A stack of four layers of electrons and holes

Fermions with the Coulomb interaction fill parallel planes, each with density 1/(πr_s²) and a neutralizing background in that plane, with no tunnelling. In Hartree units, we bound the ground-state energy per particle, ε, for d = 15, 50 and 100.

Layer | Height z | Charge | r_s | Flavours | Principal masses
1 | 0 | −1 | 60 | 2 | 1, 5
2 | d | 1 | 30 | 6 | 1
3 | 2d | 1 | 50 | 2 | 1
4 | 4d | 1 | 60 | 2 | 0.5, 4.5

Bounds on ε are rounded outwards (lower ones down, upper ones up). Gaps and the trial's gain come from the printed numbers.

A layer with ν flavours has kinetic energy at least t = 1/(ν m r_s²), and its Fermi sea has the exchange energy −8/(3π√ν r_s), with m the masses' geometric mean and exchange reduced by the ellipse. From above, each layer is independently a sea, a polarized sea or a crystal (a polarized determinant of Gaussians on a triangular lattice). Let x be its share of the particles.

Layer | Share x | t | Exchange | Best state | Kinetic | Potential
1 | 25/186 | 0.0000621 | −0.00961 | crystal | 0.000751 | −0.01766
2 | 100/186 | 0.000185 | −0.0116 | crystal | 0.00308 | −0.03426
3 | 36/186 | 0.000200 | −0.0120 | crystal | 0.00131 | −0.02082
4 | 25/186 | 0.0000926 | −0.00930 | crystal | 0.00101 | −0.01735
So Σxt = 0.00016 and ε ≤ −0.0250.

From below (Onsager, Lieb–Narnhofer), smear each charge of layer i, and its background, over a ball of radius Rᵢ, and let zᵢⱼ be the layers' distances. By Newton's theorem that can only lower repulsion, and leaves attraction alone if Rᵢ + Rⱼ ≤ zᵢⱼ. The smeared energy is positive, once the self-energies 3x/(5R) are added. A sheet's potential is −2πn|z|, so unsmearing the backgrounds costs xᵢ⟨|zᵢⱼ + h − h′| − zᵢⱼ⟩/r_s,j² for each ordered pair of layers, h and h′ being heights in their balls. Within a layer that's 18xR/(35r_s²). For hollow shells 3/5 and 18/35 become 1/2 and 2/3.

d = 15 | 1 | 2 | 3 | 4
R | 5.1 | 9.9 | 24.9 | 46.5
R/r_s | 0.085 | 0.33 | 0.50 | 0.78
self-energy | 0.01581 | 0.03258 | 0.00466 | 0.00173
own background | 0.00010 | 0.00304 | 0.00099 | 0.00089
Opposite charges about touch for 1–2 (5.1 + 9.9 ≤ 15) and 1–3 (5.1 + 24.9 ≤ 30). The overlap 2–3 (9.9 + 24.9 > 15) costs 0.00046 and 3–4 (24.9 + 46.5 > 30) costs 0.00022. The remaining overlap 2–4 costs less than 0.00001. So ε ≥ 0.00016 − 0.05478 − 0.00502 − 0.00069, which certifies −0.0604.

d = 50 | 1 | 2 | 3 | 4
R | 23 | 27 | 48 | 65
R/r_s | 0.38 | 0.90 | 0.96 | 1.1
self-energy | 0.00351 | 0.01195 | 0.00242 | 0.00124
own background | 0.00044 | 0.00829 | 0.00191 | 0.00125
Opposite charges about touch for 1–2 (23 + 27 ≤ 50). The overlap 2–3 (27 + 48 > 50) costs 0.00007. The remaining overlap 3–4 costs less than 0.00001. So ε ≥ 0.00016 − 0.01912 − 0.01189 − 0.00008, which certifies −0.0310.

d = 100 | 1 | 2 | 3 | 4
R | 65 | 32 | 54 | 65
R/r_s | 1.1 | 1.1 | 1.1 | 1.1
self-energy | 0.00124 | 0.01008 | 0.00215 | 0.00124
own background | 0.00125 | 0.00983 | 0.00215 | 0.00125
No two layers' balls overlap. So ε ≥ 0.00016 − 0.01471 − 0.01448, which certifies −0.0291.

ε ≥ | d = 15 | d = 50 | d = 100
equal shells | −0.0703 (R = 7.5) | −0.0324 (R = 25) | −0.0315 (R = 32)
unequal shells | −0.0536 | −0.0310 | −0.0302
unequal balls | −0.0604 | −0.0310 | −0.0291
best gap/0.0252, the trial's gain over Σxt | 113% | 24% | 16%